The transverse-field Ising model on a 14-site fragment of the triangular lattice, at Γ = 1.5

With Pauli matrices on 14 sites, H = C − Γ Σ Xᵢ and C = Σ J ZᵢZⱼ over 21 bonds:
J = 1 on 1–2, 1–3, 2–3, 3–5, 4–6, 4–7, 5–6, 5–8, 5–9, 6–7, 6–9, 6–10, 7–10, 8–9, 8–11, 9–10, 9–11, 10–12, 12–13, 12–14, 13–14
Bound the lowest energy E₀.

Bounds are rounded outwards (lower ones down, upper ones up), and the values g(b) are rounded down before they are summed. Errors come from the printed bounds.

C is least, −11, in 18 configurations, such as {3,6,7,8,9,12} down, which frustrates 1–2, 6–7, 6–9, 8–9, 13–14. So −11 − 14×1.5 = −32 ≤ E₀ ≤ −21, the energy with every X = 1. Give each site half of its bonds' energy, of size at most ½Σ|J|. Xᵢ anticommutes with that, so E₀ ≥ −6×√(1.5² + 1²) − 4×√(1.5² + 1.5²) − 2×√(1.5² + 2²) − 2×√(1.5² + 2.5²) ≥ −30.133. That ignores frustration. Sharing out only 0.55C, and bounding the rest by C's minimum, E₀ ≥ −0.45×11 − 6×√(1.5² + 0.55²) − 4×√(1.5² + 0.825²) − 2×√(1.5² + 1.1²) − 2×√(1.5² + 1.375²) ≥ −29.174.

No off-diagonal element is positive, so E₀ ≥ min Hψ/ψ over configurations, for any ψ > 0 (Barta). Take ψ = r^(C/2) with r = 0.777. If flipping site i raises C by 2bᵢ, then Hψ/ψ = Σ g(bᵢ) with g(b) = −b/2 − 1.5×0.777ᵇ, which is at least −2.925 at b = 5, −2.547 at 4, −2.204 at 3, −1.906 at 2, −1.666 at 1, −1.5 at 0, −1.431 at −1, −1.485 at −2, −1.698 at −3, −2.116 at −4, −2.797 at −5. The worst configuration at each value of C:
C | configurations | down spins of the worst | Hψ/ψ
−11 | 18 | {3,6,7,8,9,12} | 2g(4) + 2g(3) + 2g(2) + 4g(1) + 4g(0) ≥ −25.978
−9 | 270 | {3,6,7,9,12} | g(4) + 3g(3) + 2g(2) + 2g(1) + 5g(0) + g(−1) ≥ −25.234
−7 | 1002 | {1,2,4,5,10,11} | 2g(4) + g(3) + 2g(2) + 4g(1) + 2g(0) + g(−1) + 2g(−2) ≥ −25.175
−5 | 1944 | {3,6,7,8,9} | g(4) + g(3) + 3g(2) + 4g(1) + 2g(0) + 2g(−2) + g(−3) ≥ −24.801
−3 | 2660 | {1,3,5…9,12} | g(4) + g(3) + 3g(2) + g(1) + 3g(0) + 4g(−1) + g(−4) ≥ −24.475
−1 | 2898 | {1,2,5,11,12} | g(4) + 2g(3) + g(2) + g(1) + 4g(0) + g(−1) + 2g(−2) + 2g(−3) ≥ −24.324
1 | 2558 | {1,3,5…9,11,12} | g(4) + g(3) + 2g(2) + g(1) + 3g(0) + 2g(−1) + g(−2) + 2g(−3) + g(−4) ≥ −24.588
3 | 1972 | {3,7,12} | 3g(3) + 6g(0) + 2g(−2) + 2g(−3) + g(−5) ≥ −24.775
5 | 1380 | {1,7,12} | 2g(3) + g(2) + 5g(0) + g(−1) + g(−2) + 2g(−3) + g(−4) + g(−5) ≥ −25.039
7 | 818 | {1,4,12} | g(3) + 2g(2) + 3g(0) + 2g(−1) + 2g(−2) + 2g(−3) + g(−4) + g(−5) ≥ −24.657
9 | 454 | {3,12} | 2g(3) + 4g(0) + 4g(−2) + 2g(−3) + 2g(−5) ≥ −25.338
11 | 240 | {1,12} | g(3) + g(2) + 3g(0) + g(−1) + 3g(−2) + 2g(−3) + g(−4) + 2g(−5) ≥ −25.602
13 | 100 | {1,13} | 2g(2) + 2g(0) + 2g(−1) + 2g(−2) + 2g(−3) + 2g(−4) + 2g(−5) ≥ −25.866
15 | 46 | {3} | g(3) + 2g(0) + 5g(−2) + 3g(−3) + g(−4) + 2g(−5) ≥ −25.433
17 | 18 | {1} | g(2) + g(0) + g(−1) + 4g(−2) + 3g(−3) + 2g(−4) + 2g(−5) ≥ −25.697
19 | 4 | {1,2,3} | g(−1) + 7g(−2) + 3g(−3) + g(−4) + 2g(−5) ≥ −24.63
21 | 2 | {} | 6g(−2) + 4g(−3) + 2g(−4) + 2g(−5) ≥ −25.528
So Barta's bound is E₀ ≥ −25.978.

The eigenvector certifies −23.68473 ≤ E₀ ≤ −23.68472. It has mean X ≈ 0.89, and weight ≈ 0.032 on the 18 minima of C. Optimized Barta and Rayleigh bounds, with sizes counted after symmetry, and errors from that upper end relative to the 2.68472 that it gains below −21:
  log ψ ∝ C (1 parameter): −25.960 (85%) and −23.595 (3.3%)
  a weight per bond (10 parameters): −25.004 (49%) and −23.619 (2.4%)
  + ZᵢZⱼ at distance 2 (20 parameters, 0.3 s): −24.132 (17%) and −23.6774 (0.27%)
  + all ZᵢZⱼ (37 parameters, 0.2 s): −23.961 (10%) and −23.6824 (0.086%)
  + any function of each bᵢ (44 parameters, 0.6 s): −23.816 (4.9%) and −23.6840 (0.027%)
Minimizing ⟨H⟩ subject only to ⟨O†O⟩ ≥ 0 needs no enumeration. It gives −23.927 (9.0%; 117 moments) with O spanned by 1 and single Paulis, −23.927 (9.0%; 279 moments) with bond ZZ too and −23.6938 (0.34%; 1856 moments, 2 s) with all bond strings.

The two simple lower bounds at other fields, each retuned, with wC shared out among the sites and the rest bounded by C's minimum:
Γ | w | anticommutation ≥ | r | Barta ≥ | E₀ ≤
0.25 | 0.1 | −14.03 | 0.53 | −12.79 | −11.94
1 | 0.4 | −23.12 | 0.718 | −20.18 | −17.76
3 | 1 | −47.42 | 0.8637 | −45.05 | −43.49
10 | 1 | −141.76 | 0.9529 | −141.08 | −140.49